Counting the levels of NaHe¹²⁺ under −2 at R = 8

An electron in ℝ³ has H = −½Δ − 11/r_A − 2/r_B in atomic units, with A and B fixed 8 apart. How many states, not counting spin, lie below E = −2?

Intervals for energies are rounded outwards (lower ends down, upper ends up). The percentage comes from the printed numbers.

The united atom, of charge 13, has n < 13/2 there, or 1 + 4 + 9 + 16 + 25 + 36 = 91 states. The classical phase space holds 70.2. None of this is a proof.

With ξ = (r_A+r_B)/8, η = (r_B−r_A)/8 and axial angular momentum ±m, 2r_Ar_B(H + 2) splits into
X = −∂(ξ²−1)∂ + m²/(ξ²−1) + 64(ξ²−1) − 104ξ and Y = −∂(1−η²)∂ + m²/(1−η²) + 64(1−η²) − 72η.
Its positive prefactor keeps the number of negative directions, so each pair of eigenvalues with αᵢ + βⱼ < 0 is one level under −2, whose united-atom name has l = j+m and n = i+l+1. On Laguerre and Legendre series X and Y are diagonal plus squares. Dropping all squares gives αᵢ ≥ 16(2i+m+1) − m²/4 − 139.75 and βⱼ ≥ l(l+1) − 72. Keeping the squares among the first N and L coefficients raises these floors, and setting the other coefficients to zero gives ceilings. That brackets the number of levels at each m:
N | L | m=0 | m=1 | m=2 | m=3 | m=4 | m≥5 | states | time
0 | 0 | 0–64 | 0–50 | 0–39 | 0–29 | 0–20 | 0–26 | 0–392 | 2 ms
2 | 3 | 5–55 | 3–44 | 3–31 | 2–21 | 1–13 | 0–10 | 23–293 | 30 ms
3 | 5 | 10–46 | 6–33 | 5–21 | 3–14 | 1–6 | 0–2 | 40–198 | 40 ms
4 | 7 | 14–37 | 10–23 | 6–14 | 3–8 | 1–3 | 0–1 | 54–135 | 50 ms
5 | 9 | 16–28 | 10–17 | 6–9 | 3–4 | 1 | 0 | 56–90 | 50 ms
6 | 12 | 17–20 | 11–12 | 7 | 3 | 1 | 0 | 61–66 | 60 ms
8 | 16 | 18 | 11 | 7 | 3 | 1 | 0 | 62 | 70 ms

Here are the eigenvalues, each certified to a unit in its last place, and the last β with which each α has a negative sum. All of them grow with m, so the first empty m ends the list.
m = 0: α = −94.8, −72.1, −44.0, −11.8, 23.9, 62.7, …; β = −52.8, −15.9, 17.6, 47.0, 71.3, 80.5, 88.4, 99.0, …. −94.8 pairs up to 88.4 (1sσ to 7iσ); −72.1 pairs up to 71.3 (2sσ to 6gσ); −44.0 pairs up to 17.6 (3sσ to 5dσ); −11.8 pairs up to −15.9 (4sσ, 5pσ); 23.9 pairs up to −52.8 (5sσ).
m = 1: α = −85.0, −59.2, −28.9, 5.1, 42.5, …; β = −33.5, 1.8, 33.4, 60.6, 81.3, 89.0, …. −85.0 pairs up to 81.3 (2pπ to 6hπ); −59.2 pairs up to 33.4 (3pπ to 5fπ); −28.9 pairs up to 1.8 (4pπ, 5dπ); 5.1 pairs up to −33.5 (5pπ).
m = 2: α = −74.6, −46.2, −13.9, 22.0, …; β = −14.0, 19.6, 49.3, 74.0, 90.9, …. −74.6 pairs up to 74.0 (3dδ to 6hδ); −46.2 pairs up to 19.6 (4dδ, 5fδ); −13.9 pairs up to −14.0 (5dδ).
m = 3: α = −63.8, −33.2, 1.2, …; β = 5.8, 37.7, 65.4, …. −63.8 pairs up to 37.7 (4fφ, 5gφ); −33.2 pairs up to 5.8 (5fφ).
m = 4: α = −52.8, −20.0, …; β = 25.8, 56.0, …. −52.8 pairs up to 25.8 (5gγ).
m = 5: α = −41.5, …; β = 46.1, …. No sum is negative.
That makes exactly 18 + 2×(11 + 7 + 3 + 1) = 62 states.

The last level in is 6hδ, in [−2.014, −2.013], and the first out is 6gπ, in [−1.972, −1.971]. Phase space was 13% too high.

At R = 16, X's last terms become 256(ξ²−1) − 208ξ, and Y's 256(1−η²) − 144η.
m = 0: α = −182.1, −127.3, −67.9, −4.2, 63.2, 134.2, …; β = −108.7, −39.7, 25.6, 86.8, 143.5, 169.9, 194.9, …. −182.1 pairs up to 169.9 (1sσ to 6hσ); −127.3 pairs up to 86.8 (2sσ to 5fσ); −67.9 pairs up to 25.6 (3sσ to 5dσ); −4.2 pairs up to −39.7 (4sσ, 5pσ); 63.2 pairs up to −108.7 (5sσ).
m = 1: α = −155.9, −98.7, −37.1, 28.5, 97.8, …; β = −73.3, −6.1, 57.2, 116.2, 170.5, …. −155.9 pairs up to 116.2 (2pπ to 5gπ); −98.7 pairs up to 57.2 (3pπ to 5fπ); −37.1 pairs up to −6.1 (4pπ, 5dπ); 28.5 pairs up to −73.3 (5pπ).
m = 2: α = −129.5, −69.9, −6.3, 61.2, …; β = −37.7, 27.6, 88.9, 145.6, …. −129.5 pairs up to 88.9 (3dδ to 5gδ); −69.9 pairs up to 27.6 (4dδ, 5fδ); −6.3 pairs up to −37.7 (5dδ).
m = 3: α = −102.9, −41.1, 24.6, …; β = −2.1, 61.3, 120.5, …. −102.9 pairs up to 61.3 (4fφ, 5gφ); −41.1 pairs up to −2.1 (5fφ).
m = 4: α = −76.2, −12.3, …; β = 33.6, 95.1, …. −76.2 pairs up to 33.6 (5gγ).
m = 5: α = −49.3, …; β = 69.5, …. No sum is negative.
That makes exactly 16 + 2×(10 + 6 + 3 + 1) = 56 states. From R = 8, the list loses 6hδ, 6hπ, 6gσ and 7iσ.